Raising a lower bound with T1 and T2 operators, a few at a time: 7 electrons in 6 orbitals of HS···CH₃···H with C 2.50 Å from S and 1.30 Å from H7

The reacting complex HS···CH₃···H, with C 2.50 Å from S and 1.30 Å from H7, in a straight line. Its heavy atoms lie in the xy plane. Bond lengths in Å: C–H4 1.08. We keep 7 electrons in 6 atom-centred combinations of ROHF/cc-pVDZ orbitals of the doublet, and freeze the other 20. They are 1 = sp(C→H4), 2 = s(H4), 3 = sp(C→H7), 4 = s(H7), 5 = pz(S), 6 = p(S).

Let a_p and b_p remove an up and a down electron from orbital p, and E_pq = a_p†a_q + b_p†b_q. Then H = Σ h_pq E_pq + ½ Σ (pq|rs) (E_pq E_rs − δ_qr E_ps) is defined by these rounded integrals, with h_pq = h_qp and (pq|rs) = (qp|rs) = (rs|pq). Any others are set to zero. That can drop small repulsion integrals. With that and the rounding, this H is only a model of the active space. Energies are in millihartree.
h11 = −2531, h22 = −2124, h33 = −2408, h44 = −1858, h55 = −1981, h66 = −2037, h12 = −436, h13 = −82, h14 = −67, h15 = −2, h16 = 21, h23 = −49, h24 = −18, h25 = −12, h26 = 10, h34 = −248, h35 = 6, h36 = −72, h46 = 5, h56 = 12
(11|11) = 796, (11|22) = 501, (11|33) = 636, (11|44) = 341, (11|55) = 205, (11|66) = 230, (22|22) = 810, (22|33) = 387, (22|44) = 264, (22|55) = 197, (22|66) = 207, (33|33) = 728, (33|44) = 429, (33|55) = 193, (33|66) = 215, (44|44) = 749, (44|55) = 134, (44|66) = 142, (55|55) = 467, (55|66) = 423, (66|66) = 484
(12|12) = 16, (13|13) = 66, (14|14) = 3, (23|23) = 5, (34|34) = 13, (36|36) = 2, (56|56) = 27
(11|12) = 7, (11|13) = 21, (11|14) = 10, (11|15) = −4, (11|16) = 8, (11|23) = 3, (11|24) = −4, (11|26) = −2, (11|34) = −28, (11|35) = −2, (11|36) = −8, (11|46) = 2, (11|56) = −2, (22|12) = 30, (22|13) = 21, (22|14) = 7, (22|15) = −2, (22|16) = 3, (22|23) = −9, (22|24) = −6, (22|25) = −3, (22|26) = −4, (22|34) = −6, (22|35) = −4, (22|56) = −7, (33|12) = −15, (33|13) = 39, (33|14) = 7, (33|15) = −4, (33|23) = 9, (33|24) = −3, (33|34) = −12, (33|36) = −10, (33|46) = 2, (44|12) = −3, (44|13) = 34, (44|14) = −6, (44|15) = −2, (44|16) = −2, (44|23) = 10, (44|24) = −3, (44|34) = 16, (44|36) = −4, (44|46) = 3, (55|12) = 3, (55|13) = −14, (55|14) = 4, (55|15) = 2, (55|16) = 2, (55|23) = −5, (55|26) = 2, (55|34) = −6, (55|46) = 2, (66|12) = 3, (66|13) = −19, (66|14) = 5, (66|15) = 2, (66|23) = −5, (66|26) = 3, (66|34) = −8, (66|46) = 3
(12|13) = 4, (12|34) = 2, (13|14) = −6, (13|15) = −2, (13|34) = 7, (13|36) = −3

E₀ is the lowest energy of this finite-basis H for 7 electrons with total spin 1/2. ⟨H⟩ is linear in the moments γ_pq = ⟨E_pq⟩ and Γ(pq|rs) = ⟨E_pq E_rs⟩ − δ_qr γ_ps, the spin-free one- and two-electron reduced density matrices (RDMs). As H is real, we can take the state to be real, with γ_pq = γ_qp and Γ(pq|rs) = Γ(rs|pq) = Γ(qp|sr). Minimizing ⟨H⟩ over all values of the moments that meet a chosen set of necessary conditions is a semidefinite program, and gives a lower bound (the variational 2-RDM method, or bootstrap).

Our operators are the excitations E_pq, the triplet excitations M_pq = √6 b_p†a_q, the singlet pairs S_pq = b_q a_p + b_p a_q, the triplet pairs T_pq = √6 a_q a_p, the hole pairs S† and T†, and c_p = √2 a_p and c†. The square roots only clear fractions. Averaging a state over all directions of its spin leaves γ and Γ unchanged, so we always do so, for trial states too. Then γ and Γ determine the averages of our operators' products, through ⟨a_p†a_q⟩ = γ_pq/2, ⟨a_p†b_r†b_s a_q⟩ = [2Γ(pq|rs) + Γ(ps|rq)]/6 and ⟨a_p†a_r†a_s a_q⟩ = [Γ(pq|rs) − Γ(ps|rq)]/6, and the same with a and b exchanged.

The N-representability conditions that we impose are:
- Sum rules, two for the number of electrons and one for the total spin: Σ γ_pp = 7, Σ_r Γ(pq|rr) = 6γ_pq and Σ Γ(pq|qp) = −12.
- The square O†O has ⟨O†O⟩ ≥ 0 for every real combination O of the operators in a chosen basis, so that their moment matrix ⟨A†B⟩ is positive semidefinite. It has a block for each type of operator, and the constant 1 counts as type E. Complete blocks give the P (S, T), Q (S†, T†) and G (E, M) conditions.

For a cubic operator O, the three-body terms cancel in the anticommutator {O†, O} = O†O + OO†, which we take as its square. So ⟨{O†, O}⟩ ≥ 0 is one more condition on the same moments (Erdahl). Cubic operators in the basis get blocks of their own, with entries ⟨{A†, B}⟩. The blocks Ec and Ma hold the products E_pq c_r (spin 1/2) and M_pq a_r (spin 3/2), and if complete they give the T2 condition. Sc and Ta hold S_pq c_r (spin 1/2) and T_pq a_r (spin 3/2), and give T1. Not all are independent, as S_pq c_r + S_qr c_p + S_rp c_q = 0.

This H is small enough to diagonalize, so we do that first. To make a trial state, we take the main kets of the exact lowest state, and optimize and round their amplitudes. This trial state, which we don't normalize, gives an upper bound. In its kets, pq creates the singlet pair a_p†b_q† + a_q†b_p†, pp creates a_p†b_p†, and a lone p creates a_p†.
ψ = 200|12 34 55 6⟩ + 188|11 34 55 6⟩ + 165|12 33 55 6⟩ + 156|11 44 55 6⟩ + 149|11 33 55 6⟩ + 147|12 44 55 6⟩ + 141|22 34 55 6⟩ + 129|22 33 55 6⟩ + 95|22 44 55 6⟩ − 46|11 55 66 4⟩ − 41|12 55 66 4⟩ − 34|11 55 66 3⟩ − 33|12 55 66 3⟩ − 32|12 33 55 4⟩ − 29|11 33 55 4⟩ − 26|22 55 66 4⟩ − 25|22 33 55 4⟩ + 24|12 44 55 3⟩ + 23|11 44 55 3⟩ − 23|22 55 66 3⟩ + 22|33 55 66 1⟩ + 22|34 55 66 1⟩ + 21|33 55 66 2⟩ + 19|34 55 66 2⟩ + 18|44 55 66 1⟩ + 17|22 44 55 3⟩ + 16|11 34 66 5⟩ + 16|12 34 66 5⟩ − 15|11 36 55 4⟩ − 15|12 36 55 4⟩ + 14|11 44 66 5⟩ + 14|44 55 66 2⟩ + 12|11 33 66 5⟩ + 12|12 33 66 5⟩ + 12|12 44 66 5⟩ + 11|22 34 66 5⟩ − 11|22 36 55 4⟩ + 10|13 24 55 6⟩ + 9|22 33 66 5⟩ + 7|11 34 55 2⟩ + 7|16 33 55 4⟩ + 7|22 44 66 5⟩ − 7|33 44 55 6⟩ − 6|13 22 55 6⟩ − 6|14 22 55 6⟩ + 6|26 33 55 4⟩ + 6|36 44 55 1⟩ + 5|11 33 55 2⟩ + 5|11 44 55 2⟩ − 5|13 55 66 4⟩ − 5|22 34 55 1⟩ − 5|23 55 66 4⟩ + 5|36 44 55 2⟩ − 4|11 22 55 6⟩ − 4|22 44 55 1⟩ − 3|22 33 55 1⟩ − 3|23 44 55 6⟩ + 2|11 23 55 6⟩ − 2|11 26 55 4⟩ − 2|11 33 46 5⟩ + 2|11 36 44 5⟩ − 2|12 33 46 5⟩ + 2|12 36 44 5⟩ − 2|22 33 46 5⟩
Its energy is U ≈ −10032.040, and its correlation energy, counted from the determinant of its most occupied natural orbitals, is 37. The orbitals hold 1.12, 0.88, 1.03, 0.96, 1.99 and 1.02 electrons. By the gap we mean U minus the lower bound, and by a gain or loss a rise or fall of the lower bound. We also use E₀ to judge our progress and decide when to stop.

We start with every linear and quadratic operator in the basis. The bound is then −10035.35.

At each step we look for single operators or small groups that would rule out the current minimizer, and shortlist them, mainly by cheap estimates that use ψ. We try each candidate by solving again, and keep the one that raises the bound most per operator. Those that we show or work through are picked afterwards: the winner, and a sample that favours large gains and violations. Choices are made before rounding, and ties or very near ties are broken arbitrarily. Gains, losses and computed bounds follow from the rounded gaps, so a very small gain or loss shows as zero. Moments, matrix entries, weights and other diagnostics are each rounded from unrounded values, so they can disagree in the last digits, or show as zero when small. Numbers are computed in floating point unless they are called proved. Proved bounds are rounded outwards, and the windows between them come from the printed numbers, as do percentages. By the minimizer we mean the optimal moments, taken near their analytic centre if they aren't unique.

The dual solution is a certificate: it writes ⟨H⟩ as the bound plus nonnegative terms, such as weighted squares. A term's slack is its value in ψ, so the slacks add up to the gap and show where the bound, or ψ, falls short. In a tight certificate, an operator's square can therefore have a large weight only if the operator nearly annihilates ψ. A certificate's split into squares isn't unique, so squares that we quote in different places can come from different splits.

Step 1. The gap is 3.31. We try 25 candidates, and show 7.
Slack in each block or other part of the certificate, leaving out any that rounds to zero: E 1.46, M 1.19, S 0.20, S† 0.27, T 0.16, T† 0.03.
Terms with most slack, taking at most one from each block: the square of E11 + 0.75 E22 + 0.42 E31 − 2.09 + … with weight 155 has 0.6; the square of M44 + 0.85 M34 − 0.71 M43 + 0.35 M22 + … with weight 43 has 0.5; the square of T12 + 0.44 T34 + 0.05 T14 − 0.05 T23 + … with weight 57 has 0.16.
The off-diagonal moments that lower the minimizer's energy most, relative to ψ, are γ36 = 0.208 (0.188 in ψ; coefficient −144 in ⟨H⟩, counting every term with this moment), γ14 = 0.006 (0.002 in ψ; coefficient −134 in ⟨H⟩), Γ(13|33) = −0.003 (0.004 in ψ; coefficient 78 in ⟨H⟩) and Γ(13|44) = −0.012 (−0.005 in ψ; coefficient 68 in ⟨H⟩).
Gains from some candidates: E61c2, E62c1 and E63c2 → 0.03; S16c2 and S26c1 → 0.03; S16c2, S26c1 and S36c2 → 0.14; S33c6, S36c4 and S44c3 → 0.05; T14a6 and T34a6 → 0.10; T23a4 and T34a6 → 0.12; T34a6 → 0.05.
A larger group can help where its members can't. So when progress is slow, we may also add many of a block's operators at once, and repeatedly drop those that the certificate needs least. Of the groups along the way that are small enough for one step (never over 14) and keep over 15% of the gain that the pruning starts with, we take the one that gains most per operator. Blocks that are hardly violated or lack fewer than four operators are left out. A dash means that the operators added gain too little to be worth pruning, or that pruning left no such group. In blocks Ec, Ma and Sc the pruning starts from only 64 of the missing operators.
block | lowest eigenvalue if complete | missing operators | gain from all | group left by pruning | its gain | per operator
Ec | −0.037 | 216 | 2.87 | E11c3, E13c1, E31c3, E31c6, E41c2, E41c4, E42c1, E42c3, E55c1, E61c2, E62c1, E63c2, E66c1 | 0.20 | 0.015
Ma | −0.033 | 90 | 2.23 | M11a4, M13a4, M33a4, M43a4, M44a6, M64a6 | 0.39 | 0.065
Sc | −0.039 | 90 | 2.48 | S13c2, S14c2, S16c2, S23c1, S24c1, S26c1, S33c2, S33c4, S33c6, S36c2, S36c4, S44c2, S44c3, S46c3 | 0.68 | 0.049
Ta | −0.014 | 20 | 0.42 | T23a4, T34a6 | 0.12 | 0.060
We keep M11a4, M13a4, M33a4, M43a4, M44a6 and M64a6.

Step 2. The gap is 2.918. We try 48 candidates, and show 5.
Gains from some candidates: M31a3 → 0.044; M33a6, M34a6 and M43a6 → 0.042; M41a4 → 0.041; M62a4 → 0.023; S16c2, S26c1 and S46c1 → 0.007.
We again add many operators at once and prune them. In blocks Ec, Ma and Sc the pruning starts from only 64 of the missing operators.
block | lowest eigenvalue if complete | missing operators | gain from all | group left by pruning | its gain | per operator
Ec | −0.033 | 216 | 2.481 | – | – | –
Ma | −0.024 | 84 | 1.842 | M31a2, M32a3, M41a4, M42a4, M62a4 | 0.296 | 0.059
Sc | −0.043 | 90 | 2.088 | S11c6, S14c2, S16c2, S22c1, S22c3, S24c1, S24c3, S33c1, S33c4, S33c6, S34c2, S36c2, S44c1, S44c3 | 0.344 | 0.025
Ta | −0.011 | 20 | 0.334 | T12a3, T12a4, T12a6, T13a4, T14a6, T23a4, T34a6 | 0.204 | 0.029
We keep M31a2, M32a3, M41a4, M42a4 and M62a4.

If a square averages to −v at the minimizer, forcing it up to zero should raise the bound by about kv²/2, where k is its stiffness. A new operator often gains more than that, since it allows other squares too. One extra solve gives the stiffness of every square: 1/k = gᵀ(∇²Φ)⁻¹g, where g is the gradient of that average with respect to the independent moments, and Φ = −μ Σ log det is the interior-point solver's barrier, summed over the blocks and scalar inequalities, at the central path's point with μ = gap/200.

Step 3. The gap is 2.622. We try 48 candidates, and show 8.
The minimizer has γ36 = 0.202 (0.188 in ψ; coefficient −144 in ⟨H⟩) and Γ(16|61) = −0.550 (−0.569 in ψ; coefficient 0 in ⟨H⟩). For A = T12a6 and B = T12a3,
⟨{A†, A}⟩ = 6 − 3γ11 − 3γ22 − 3γ66 + Γ(11|22) + Γ(11|66) − Γ(12|21) − Γ(16|61) + Γ(22|66) − Γ(26|62) = −0.0026
⟨{A†, B}⟩ = −3γ36 + Γ(11|36) − Γ(13|61) + Γ(22|36) − Γ(23|62) = −0.007, ⟨{B†, B}⟩ = 6 − 3γ11 − 3γ22 − 3γ33 + Γ(11|22) + Γ(11|33) − Γ(12|21) − Γ(13|31) + Γ(22|33) − Γ(23|32) = 0.010
So O = A + 0.4B has ⟨{O†, O}⟩ = −0.0066, against 0.0029 in ψ.
Adding T12a3 and T12a6 would give the enlarged matrix the lowest eigenvalue −0.0057, whose eigenvector's square has stiffness 1000, which suggests a gain of 0.016. They gain 0.015, and separately they gain 0.000 and 0.002.
Other candidates:
add | lowest eigenvector of the enlarged matrix | eigenvalue −v | eigenvector's square in ψ | k | kv²/2 | gain
M13a6 | 0.7 M33a4 − 0.6 M13a4 − 0.3 M31a2 − 0.1 M13a6 + … | −0.0023 | 0.0069 | 10000 | 0.026 | 0.065
M21a3 | 0.9 M33a4 − 0.3 M31a2 + 0.2 M32a3 − 0.06 M21a3 + … | −0.00064 | 0.0042 | 140000 | 0.029 | 0.039
M23a4 | 0.8 M33a4 − 0.4 M31a2 + 0.2 M32a3 − 0.1 M23a4 + … | −0.00061 | 0.0051 | 66000 | 0.012 | 0.026
M24a6 | 0.7 M33a4 − 0.6 M13a4 − 0.2 M31a2 + 0.1 M24a6 + … | −0.0027 | 0.0067 | 8400 | 0.031 | 0.074
M31a4 | 0.7 M31a2 − 0.5 M33a4 − 0.4 M32a3 + 0.2 M31a4 + … | −0.00076 | 0.0060 | 27000 | 0.008 | 0.017
S36c4, S46c3, S66c3 | 0.7 S46c3 − 0.6 S36c4 + 0.5 S66c3 | −0.017 | 0.0091 | 220 | 0.032 | 0.031
T12a6, T14a6, T23a4 | 0.9 T12a6 − 0.5 T23a4 − 0.08 T14a6 | −0.0091 | 0.0020 | 1000 | 0.041 | 0.034
We keep M24a6, which takes two electrons from s(H7) and p(S) and puts one into s(H4). To see why M13a4 and M24a6 go together, note that M13a4|12 33 55 4⟩ = −M24a6|11 34 55 6⟩. These kets have amplitudes −32 and 188 in ψ, so they cancel in M13a4 − 0.17 M24a6. Its square averages to 0.0091 in ψ, against 0.062 for M13a4 alone.

Step 4. The gap is 2.548. We try 48 candidates, and show 5.
Gains from some candidates: M11a6, M22a6 and M61a6 → 0.105; M62a6 → 0.029; S36c4, S46c3 and S66c3 → 0.022; T12a3, T12a6 and T23a4 → 0.020; T12a6, T14a6 and T23a4 → 0.029.
We again add many operators at once and prune them. In blocks Ec, Ma and Sc the pruning starts from only 64 of the missing operators.
block | lowest eigenvalue if complete | missing operators | gain from all | group left by pruning | its gain | per operator
Ec | −0.038 | 216 | 2.111 | – | – | –
Ma | −0.023 | 78 | 1.472 | M11a2, M11a3, M11a6, M21a3, M21a6, M22a3, M22a4, M31a4, M42a3, M43a6, M61a4, M61a6, M63a6 | 0.728 | 0.056
Sc | −0.045 | 90 | 1.718 | – | – | –
Ta | −0.013 | 20 | 0.247 | T12a3, T12a4, T12a5, T12a6, T13a4, T14a6, T15a6, T23a4, T24a5, T24a6, T34a5, T34a6, T45a6 | 0.203 | 0.016
We keep M11a2, M11a3, M11a6, M21a3, M21a6, M22a3, M22a4, M31a4, M42a3, M43a6, M61a4, M61a6 and M63a6.

Step 5. The gap is 1.820. We try 31 candidates, and show 6.
Gains from some candidates: M12a4 → 0.059; M33a6 → 0.017; M41a6 → 0.014; M62a5 → 0.019; M63a4 → 0.024; T12a6, T13a4 and T34a6 → 0.027.
We again add many operators at once and prune them. In blocks Ec, Ma and Sc the pruning starts from only 64 of the missing operators.
block | lowest eigenvalue if complete | missing operators | gain from all | group left by pruning | its gain | per operator
Ec | −0.024 | 216 | 1.383 | – | – | –
Ma | −0.017 | 65 | 0.744 | M21a4, M23a4, M41a2, M41a6, M42a6, M61a2 | 0.227 | 0.038
Sc | −0.033 | 90 | 1.040 | – | – | –
Ta | −0.0094 | 20 | 0.122 | – | – | –
We keep M12a4, which takes two electrons from s(H4) and s(H7) and puts one into sp(C→H4).

Step 6. The gap is 1.761. We try 48 candidates, and show 6.
Slack by part: E 0.64, M 0.19, S 0.13, S† 0.16, T 0.11, T† 0.04, Ma 0.49.
The minimizer has γ66 = 1.028 (1.023 in ψ) and Γ(16|61) = −0.556 (−0.569 in ψ; coefficient 0 in ⟨H⟩). For A = T12a6, B = T34a6 and C = T13a4,
⟨{A†, A}⟩ = 6 − 3γ11 − 3γ22 − 3γ66 + Γ(11|22) + Γ(11|66) − Γ(12|21) − Γ(16|61) + Γ(22|66) − Γ(26|62) = 0.0012
⟨{A†, B}⟩ = Γ(13|24) − Γ(14|23) = −0.0040, ⟨{B†, B}⟩ = 6 − 3γ33 − 3γ44 − 3γ66 + Γ(33|44) + Γ(33|66) − Γ(34|43) − Γ(36|63) + Γ(44|66) − Γ(46|64) = 0.004
⟨{A†, C}⟩ = Γ(23|64) − Γ(24|63) = −0.012, ⟨{B†, C}⟩ = −3γ16 − Γ(13|36) − Γ(14|46) + Γ(16|33) + Γ(16|44) = −0.001, ⟨{C†, C}⟩ = 6 − 3γ11 − 3γ33 − 3γ44 + Γ(11|33) + Γ(11|44) − Γ(13|31) − Γ(14|41) + Γ(33|44) − Γ(34|43) = 0.06
So O = A + 0.6B + 0.2C has ⟨{O†, O}⟩ = −0.0048, against 0.0018 in ψ.
Adding T12a6, T13a4 and T34a6 would give eigenvalue −0.0033 and stiffness 1700, so we expect 0.009. They gain 0.020, though none of them helps alone.
Other candidates:
add | eigenvector | −v | in ψ | k | kv²/2 | gain
M12a6, M33a6, M34a6 | 0.4 M44a6 − 0.4 M43a6 + 0.4 M33a6 − 0.4 M34a6 + … | −0.0066 | 0.0048 | 430 | 0.009 | 0.040
M22a6, M23a4 | 0.5 M11a4 + 0.4 M22a4 − 0.4 M22a3 + 0.3 M11a6 + … | −0.0043 | 0.0032 | 4200 | 0.039 | 0.085
M31a6 | 0.7 M11a2 + 0.6 M31a2 − 0.2 M31a4 − 0.07 M31a6 + … | −0.0016 | 0.0023 | 17000 | 0.022 | 0.027
M61a2 | 0.7 M11a2 − 0.6 M61a2 + 0.2 M11a4 − 0.2 M31a4 + … | −0.0023 | 0.0037 | 2400 | 0.006 | 0.011
M63a4 | 0.6 M63a4 − 0.4 M33a4 + 0.4 M13a4 − 0.4 M22a3 + … | −0.0044 | 0.0048 | 1600 | 0.015 | 0.025
We keep M22a6 and M23a4.

Step 7. The gap is 1.676. We try 43 candidates, and show 6.
The minimizer has γ66 = 1.029 (1.023 in ψ) and Γ(36|63) = −0.419 (−0.447 in ψ; coefficient 2 in ⟨H⟩). For A = T12a6, B = T34a6 and C = T13a4,
⟨{A†, A}⟩ = 6 − 3γ11 − 3γ22 − 3γ66 + Γ(11|22) + Γ(11|66) − Γ(12|21) − Γ(16|61) + Γ(22|66) − Γ(26|62) = 0.0030
⟨{A†, B}⟩ = Γ(13|24) − Γ(14|23) = −0.0037, ⟨{B†, B}⟩ = 6 − 3γ33 − 3γ44 − 3γ66 + Γ(33|44) + Γ(33|66) − Γ(34|43) − Γ(36|63) + Γ(44|66) − Γ(46|64) = 0.0029
⟨{A†, C}⟩ = Γ(23|64) − Γ(24|63) = −0.009, ⟨{B†, C}⟩ = −3γ16 − Γ(13|36) − Γ(14|46) + Γ(16|33) + Γ(16|44) = 0.001, ⟨{C†, C}⟩ = 6 − 3γ11 − 3γ33 − 3γ44 + Γ(11|33) + Γ(11|44) − Γ(13|31) − Γ(14|41) + Γ(33|44) − Γ(34|43) = 0.06
So O = A + 0.8B + 0.1C has ⟨{O†, O}⟩ = −0.0021, against 0.0016 in ψ.
Adding T12a6, T13a4 and T34a6 would give eigenvalue −0.0014 and stiffness 3100, so we expect 0.003. They gain 0.006, though none of them helps alone.
Other candidates:
add | eigenvector | −v | in ψ | k | kv²/2 | gain
M14a5 | 0.5 M33a4 − 0.5 M11a4 − 0.4 M22a4 + 0.013 M14a5 + … | −0.00018 | 0.0023 | 190000 | 0.003 | 0.010
M33a6, M34a6 | 0.4 M44a6 + 0.4 M33a6 − 0.4 M43a6 − 0.3 M33a4 + … | −0.0056 | 0.0057 | 460 | 0.007 | 0.036
M41a3 | 0.8 M31a2 + 0.2 M11a4 + 0.2 M43a4 + 0.2 M41a3 + … | −0.0012 | 0.0024 | 19000 | 0.014 | 0.036
M61a5 | 0.8 M31a2 − 0.4 M11a2 − 0.3 M32a3 + 0.021 M61a5 + … | −0.00071 | 0.0026 | 29000 | 0.007 | 0.022
S36c4, S44c3, S66c3 | 0.9 S44c3 + 0.3 S36c4 − 0.2 S66c3 | −0.0020 | 0.0042 | 4300 | 0.009 | 0.010
We keep M41a3, which takes two electrons from sp(C→H4) and sp(C→H7) and puts one into s(H7).

Step 8. The gap is 1.640. We try 46 candidates, and show 8.
Terms with most slack: the square of M33a4 − 0.94 M31a2 − 0.67 M11a4 − 0.48 M13a4 + … with weight 32 has 0.27; the square of E44 + 0.36 E34 − 0.32 E43 − 0.74 + … with weight 306 has 0.21; the square of T12 + 0.48 T34 − 0.07 T14 + 0.05 T36 + … with weight 59 has 0.13.
The minimizer has γ66 = 1.028 (1.023 in ψ) and Γ(16|61) = −0.554 (−0.569 in ψ; coefficient 0 in ⟨H⟩). For A = T12a6, B = T34a6 and C = T24a6,
⟨{A†, A}⟩ = 6 − 3γ11 − 3γ22 − 3γ66 + Γ(11|22) + Γ(11|66) − Γ(12|21) − Γ(16|61) + Γ(22|66) − Γ(26|62) = 0.0031
⟨{A†, B}⟩ = Γ(13|24) − Γ(14|23) = −0.0038, ⟨{B†, B}⟩ = 6 − 3γ33 − 3γ44 − 3γ66 + Γ(33|44) + Γ(33|66) − Γ(34|43) − Γ(36|63) + Γ(44|66) − Γ(46|64) = 0.0034
⟨{A†, C}⟩ = 3γ14 + Γ(12|24) − Γ(14|22) − Γ(14|66) + Γ(16|64) = 0.054, ⟨{B†, C}⟩ = −3γ23 + Γ(23|44) + Γ(23|66) − Γ(24|43) − Γ(26|63) = −0.010, ⟨{C†, C}⟩ = 6 − 3γ22 − 3γ44 − 3γ66 + Γ(22|44) + Γ(22|66) − Γ(24|42) − Γ(26|62) + Γ(44|66) − Γ(46|64) = 1.57
So O = A + 0.7B − 0.03C has ⟨{O†, O}⟩ = −0.0020, against 0.0018 in ψ.
Adding T12a6, T24a6 and T34a6 would give eigenvalue −0.0013 and stiffness 2900, so we expect 0.002. They gain 0.006, though none of them helps alone.
Other candidates:
add | eigenvector | −v | in ψ | k | kv²/2 | gain
M31a5 | 0.9 M31a2 − 0.2 M32a3 + 0.2 M31a4 − 0.018 M31a5 + … | −0.00044 | 0.0023 | 53000 | 0.005 | 0.014
M32a6 | 0.8 M31a2 − 0.3 M33a4 + 0.2 M31a4 + 0.05 M32a6 + … | −0.0010 | 0.0024 | 35000 | 0.018 | 0.035
M33a6, M34a6 | 0.4 M44a6 + 0.4 M33a6 − 0.4 M43a6 − 0.3 M33a4 + … | −0.0048 | 0.0053 | 480 | 0.006 | 0.038
M33a6, M61a2 | 0.4 M61a2 − 0.4 M11a2 − 0.3 M33a4 + 0.3 M44a6 + … | −0.0035 | 0.0030 | 5500 | 0.034 | 0.061
M63a4 | 0.6 M33a4 − 0.5 M63a4 − 0.5 M13a4 − 0.2 M43a4 + … | −0.0030 | 0.0059 | 1300 | 0.006 | 0.012
S36c4, S44c3, S66c3 | 0.9 S44c3 + 0.3 S36c4 − 0.2 S66c3 | −0.0020 | 0.0042 | 4200 | 0.008 | 0.010
T12a6, T23a4, T34a6 | 0.8 T34a6 + 0.6 T12a6 + 0.1 T23a4 | −0.0012 | 0.0012 | 2700 | 0.002 | 0.004
We keep M32a6, which takes two electrons from s(H4) and p(S) and puts one into sp(C→H7).

Step 9. The gap is 1.605. We try 48 candidates, and show 7.
Gains from some candidates: M31a6 → 0.029; M32a5 → 0.014; M52a3 → 0.012; M61a2 → 0.012; M61a5 → 0.025; M63a4 → 0.006; S33c4, S36c4 and S44c3 → 0.008.
We again add many operators at once and prune them. In blocks Ec and Sc the pruning starts from only 64 of the missing operators.
block | lowest eigenvalue if complete | missing operators | gain from all | group left by pruning | its gain | per operator
Ec | −0.018 | 216 | 1.168 | – | – | –
Ma | −0.010 | 60 | 0.529 | M31a5, M31a6, M33a6, M61a2 | 0.133 | 0.033
Sc | −0.023 | 90 | 0.855 | S11c6, S13c2, S16c2, S22c1, S23c1, S33c1, S33c2, S33c4, S33c6, S34c1, S34c2, S36c2, S44c1, S44c3 | 0.128 | 0.0091
Ta | −0.0054 | 20 | 0.085 | T12a3, T12a4, T12a5, T12a6, T13a4, T14a6, T15a6, T23a4, T23a5, T24a6, T34a5, T34a6, T45a6 | 0.061 | 0.0047
We keep M31a5, M31a6, M33a6 and M61a2.

Step 10. The gap is 1.472. We try 45 candidates, and show 7.
Gains from some candidates: M23a5 → 0.020; M31a3 → 0.022; M41a2 → 0.010; M61a5 → 0.023; S36c4, S44c3 and S66c3 → 0.003; S36c4, S46c3 and S66c3 → 0.001; T12a6, T24a6 and T34a6 → 0.004.
We again add many operators at once and prune them. In blocks Ec and Sc the pruning starts from only 64 of the missing operators.
block | lowest eigenvalue if complete | missing operators | gain from all | group left by pruning | its gain | per operator
Ec | −0.014 | 216 | 1.035 | – | – | –
Ma | −0.0094 | 56 | 0.396 | M14a6, M41a2, M62a3 | 0.072 | 0.024
Sc | −0.020 | 90 | 0.807 | – | – | –
Ta | −0.0032 | 20 | 0.068 | T12a5, T12a6, T14a6, T15a6, T23a5, T24a6, T34a5, T34a6, T35a6, T45a6 | 0.050 | 0.0050
We keep M14a6, M41a2 and M62a3.

In tables, O combines the new operators, and perhaps some already in the basis, so that its square has a negative average at the minimizer.

Steps 11 to 15, showing only what we keep:
step | gap | add | O | ⟨{O†, O}⟩ | in ψ | gain
11 | 1.400 | M61a5 | (no short one found with round coefficients and a sizeable violation) | – | – | 0.028
12 | 1.372 | M31a3 | (no short one found with round coefficients and a sizeable violation) | – | – | 0.027
13 | 1.345 | M63a4 | (no short one found with round coefficients and a sizeable violation) | – | – | 0.020
14 | 1.325 | M21a2 | (no short one found with round coefficients and a sizeable violation) | – | – | 0.016
15 | 1.309 | M12a5 | (no short one found with round coefficients and a sizeable violation) | – | – | 0.022

Step 16. The gap is 1.287. We try 42 candidates, and show 7.
Slack by part: E 0.50, M 0.09, S 0.06, S† 0.11, T† 0.02, Ma 0.51.
Gains from some candidates: M12a3 → 0.007; M12a6 → 0.005; M12a6, M21a5 and M41a6 → 0.025; M12a6 and M41a6 → 0.023; M52a4 → 0.013; M62a6 → 0.014; S36c4, S44c3 and S46c3 → 0.002.
We again add many operators at once and prune them. In blocks Ec and Sc the pruning starts from only 64 of the missing operators.
block | lowest eigenvalue if complete | missing operators | gain from all | group left by pruning | its gain | per operator
Ec | −0.012 | 216 | 0.850 | – | – | –
Ma | −0.0059 | 48 | 0.211 | M55a6, M62a6, M65a6 | 0.045 | 0.015
Sc | −0.017 | 90 | 0.645 | – | – | –
Ta | −0.0027 | 20 | 0.035 | – | – | –
We keep M55a6, M62a6 and M65a6.

Step 17. The gap is 1.242. We try 36 candidates, and show 7.
Gains from some candidates: M12a6 → 0.006; M21a4 → 0.005; M51a4 → 0.014; M52a4 → 0.015; M61a3 → 0.015; M62a5 → 0.004; S36c4, S44c3 and S44c6 → 0.001.
We again add many operators at once and prune them. In blocks Ec and Sc the pruning starts from only 64 of the missing operators.
block | lowest eigenvalue if complete | missing operators | gain from all | group left by pruning | its gain | per operator
Ec | −0.010 | 216 | 0.805 | – | – | –
Ma | −0.0056 | 45 | 0.166 | M12a3, M21a4, M41a6, M42a6, M61a3 | 0.068 | 0.014
Sc | −0.016 | 90 | 0.625 | S13c4, S14c2, S23c1, S24c1, S33c2, S33c4, S33c6, S36c2, S36c4, S44c3, S44c6 | 0.186 | 0.017
Ta | −0.0025 | 20 | 0.039 | T12a3, T12a5, T12a6, T13a5, T14a6, T23a4, T23a5, T24a5, T34a5, T34a6, T45a6 | 0.020 | 0.0018
We keep S13c4, S14c2, S23c1, S24c1, S33c2, S33c4, S33c6, S36c2, S36c4, S44c3 and S44c6.

At steps 3, 11 and 14 we also tried adding many operators at once and pruning them, but got no better small group. With 56 operators added, the bound is −10033.096 and the gap is 1.056. We stop here to keep the program small.

To judge what completing one block would gain, we can add up kv²/2 over the negative eigenvectors that it would have at the last minimizer:
block | lowest eigenvalue | Σ kv²/2 | gain
Ec | −0.0094 | 0.50 | 0.619
Ma | −0.0046 | 0.054 | 0.170
Sc | −0.011 | 0.11 | 0.439
Ta | −0.0030 | 0.015 | 0.037
Completing every cubic block would leave a gap of 0.430.

To see which of the first 16 choices still matter, we take each out of the final basis in turn:
operators | gain when added | loss if removed now
M11a4, M13a4, M33a4, M43a4, M44a6, M64a6 | 0.39 | 0.787
M31a2, M32a3, M41a4, M42a4, M62a4 | 0.296 | 0.424
M24a6 | 0.074 | 0.009
M11a2, M11a3, M11a6, M21a3, M21a6, M22a3, M22a4, M31a4, M42a3, M43a6, M61a4, M61a6, M63a6 | 0.728 | 0.993
M12a4 | 0.059 | 0.007
M22a6, M23a4 | 0.085 | 0.092
M41a3 | 0.036 | 0.033
M32a6 | 0.035 | 0.042
M31a5, M31a6, M33a6, M61a2 | 0.133 | 0.157
M14a6, M41a2, M62a3 | 0.072 | 0.059
M61a5 | 0.028 | 0.025
M31a3 | 0.027 | 0.007
M63a4 | 0.020 | 0.022
M21a2 | 0.016 | 0.051
M12a5 | 0.022 | 0.026
M55a6, M62a6, M65a6 | 0.045 | 0.026

The sum-of-squares certificate for the conditions that we chose, rounded to rational numbers and verified in exact arithmetic, proves E₀ ≥ −10033.097. These are some of its main squares:
weight | operator | slack
376 | E11 + 0.6 E33 − 0.38 E12 − 1.92 + … | 0.09
67 | M31a2 − 0.36 M33a4 + 0.22 M43a4 + 0.22 M11a4 + … | 0.10
57 | S44c3 − 0.32 S14c2 + 0.3 S24c1 + 0.24 S36c4 + … | 0.06
39 | M33a4 − 0.67 M11a4 − 0.52 M22a4 − 0.41 M13a4 + … | 0.11
37 | M11a2 − 0.41 M21a2 + 0.26 M32a3 − 0.18 M31a4 + … | 0.07
7.7 | M22a3 + 0.81 M11a3 − 0.65 M23a4 + 0.62 M43a4 + … | 0.04
Note that S44c3|12 44 55 3⟩ = −2 S36c4|12 34 55 6⟩. These kets have amplitudes 24 and 200 in ψ, so they cancel in S44c3 + 0.24 S36c4. Its square averages to 0.0042 in ψ, against 0.052 for S44c3 alone.
Note that M11a4|12 34 55 6⟩ = −M22a4|12 34 55 6⟩ and M11a4|13 24 55 6⟩ = M22a4|12 34 55 6⟩. In ψ, |12 34 55 6⟩ and |13 24 55 6⟩ have amplitudes 200 and 10, so they cancel in M11a4 + 0.95 M22a4. Its square averages to 0.030 in ψ, against 1.7 for M11a4 alone.
Note that M22a3|12 34 55 6⟩ = −M11a3|12 34 55 6⟩ and M22a3|13 24 55 6⟩ = M11a3|12 34 55 6⟩. In ψ, |12 34 55 6⟩ and |13 24 55 6⟩ have amplitudes 200 and 10, so they cancel in M22a3 + 0.95 M11a3. Its square averages to 0.024 in ψ, against 1.7 for M22a3 alone.

With the trial state, we have proved −10033.097 ≤ E₀ ≤ −10032.040, a window of 1.057, or 2.9% of ψ's correlation energy. Our earlier diagonalization gave E₀ ≈ −10032.303, so the lower bound is off by 0.794 and the upper by 0.263.